Testing six moments of three qubits

X, Y, Z are Pauli matrices. Does any state have these means?
  (a) ⟨X₂⟩ = 0.7, ⟨X₁Z₂⟩ = 0.9, ⟨X₁Z₃⟩ = 0.6, ⟨Z₁Z₂⟩ = −0.2, ⟨X₁X₂Z₃⟩ = 0.4, ⟨Y₁Y₂Z₃⟩ = −0.2
  (b) ⟨X₂⟩ = 0, ⟨X₁Z₂⟩ = −0.8, ⟨X₁Z₃⟩ = 0.7, ⟨Z₁Z₂⟩ = −0.1, ⟨X₁X₂Z₃⟩ = −0.2, ⟨Y₁Y₂Z₃⟩ = 0.7
  (c) ⟨X₂⟩ = −0.2, ⟨X₁Z₂⟩ = −0.4, ⟨X₁Z₃⟩ = −0.4, ⟨Z₁Z₂⟩ = 0.4, ⟨X₁X₂Z₃⟩ = 0.4, ⟨Y₁Y₂Z₃⟩ = 0
  (d) ⟨X₂⟩ = −0.4, ⟨X₁Z₂⟩ = 0.4, ⟨X₁Z₃⟩ = 0.4, ⟨Z₁Z₂⟩ = 0.6, ⟨X₁X₂Z₃⟩ = 0, ⟨Y₁Y₂Z₃⟩ = 0

(a) For A = x₁·X₁ + x₂·X₁X₂ + x₃·iY₂ + x₄·Y₁Y₂ + x₅·Z₃ with real x, every state has ⟨A†A⟩ = xᵀMx ≥ 0. Here Mᵢⱼ is the real part of ⟨Oᵢ†Oⱼ⟩, for the operators O in A:
  M₁₁ = 1; M₁₂ = ⟨X₂⟩; M₁₃ = 0; M₁₄ = 0; M₁₅ = ⟨X₁Z₃⟩
  M₂₂ = 1; M₂₃ = −⟨X₁Z₂⟩; M₂₄ = −⟨Z₁Z₂⟩; M₂₅ = ⟨X₁X₂Z₃⟩
  M₃₃ = 1; M₃₄ = 0; M₃₅ = 0
  M₄₄ = 1; M₄₅ = ⟨Y₁Y₂Z₃⟩
  M₅₅ = 1
With the given numbers, M = [[1, 0.7, 0, 0, 0.6], [0.7, 1, −0.9, 0.2, 0.4], [0, −0.9, 1, 0, 0], [0, 0.2, 0, 1, −0.2], [0.6, 0.4, 0, −0.2, 1]]. No principal 2 × 2 minor is negative. Completing squares,
  10xᵀMx = (1/10)(−9x₂ + 10x₃)² + (2/5)(x₂ + 5x₄ − x₅)² + (1/10)(10x₁ + 7x₂ + 6x₅)² + (1/150)(x₂ + 30x₅)² − (511/150)x₂².

The squared forms are independent, so a negative coefficient makes xᵀMx negative for some x, and no state has these means. For example, A = X₁ − X₁X₂ − iY₂ demands 3 − 2⟨X₂⟩ − 2⟨X₁Z₂⟩ ≥ 0, but 3 − 2·0.7 − 2·0.9 = −0.2.

(b) With the given numbers, M = [[1, 0, 0, 0, 0.7], [0, 1, 0.8, 0.1, −0.2], [0, 0.8, 1, 0, 0], [0, 0.1, 0, 1, 0.7], [0.7, −0.2, 0, 0.7, 1]]. Completing squares,
  10xᵀMx = (2/5)(4x₂ + 5x₃)² + (1/10)(10x₁ + 7x₅)² + (1/10)(x₂ + 10x₄ + 7x₅)² + (1/20)(−27x₂ + 2x₅)² − (659/20)x₂².

No state has these means: A = X₁ − X₁X₂ + iY₂ + Y₁Y₂ − 2Z₃ demands 8 − 2⟨X₂⟩ − 4⟨X₁Z₃⟩ + 2⟨X₁Z₂⟩ + 2⟨Z₁Z₂⟩ + 4⟨X₁X₂Z₃⟩ − 4⟨Y₁Y₂Z₃⟩ ≥ 0, but 8 − 4·0.7 + 2·(−0.8) + 2·(−0.1) + 4·(−0.2) − 4·0.7 = −0.2.

(c) With the given numbers, M = [[1, −0.2, 0, 0, −0.4], [−0.2, 1, 0.4, −0.4, 0.4], [0, 0.4, 1, 0, 0], [0, −0.4, 0, 1, 0], [−0.4, 0.4, 0, 0, 1]]. Completing squares,
  5xᵀMx = (1/5)(2x₂ + 5x₃)² + (1/5)(−2x₂ + 5x₄)² + (1/5)(5x₁ − x₂ − 2x₅)² + (4/5)(2x₂ + x₅)² + (17/5)x₅².

No square has a negative coefficient, which proves nothing by itself. But the means are those of 3|↑↑↑⟩ + |↑↑↓⟩ − |↑↓↑⟩ + |↑↓↓⟩ − 2|↓↑↑⟩ − 2|↓↓↓⟩ (with Z = 1 on ↑), of squared norm 20.

(d) With the given numbers, M = [[1, −0.4, 0, 0, 0.4], [−0.4, 1, −0.4, −0.6, 0], [0, −0.4, 1, 0, 0], [0, −0.6, 0, 1, 0], [0.4, 0, 0, 0, 1]]. Completing squares,
  5xᵀMx = (1/5)(−2x₂ + 5x₃)² + (1/5)(−3x₂ + 5x₄)² + (1/5)(2x₁ + 5x₅)² + (1/15)(−5x₁ + 6x₂)² + (38/15)x₁².

The means pass, and are those of 2|↑↑↑⟩ − |↑↓↑⟩ + |↑↓↓⟩ − 2|↓↓↓⟩, of squared norm 10.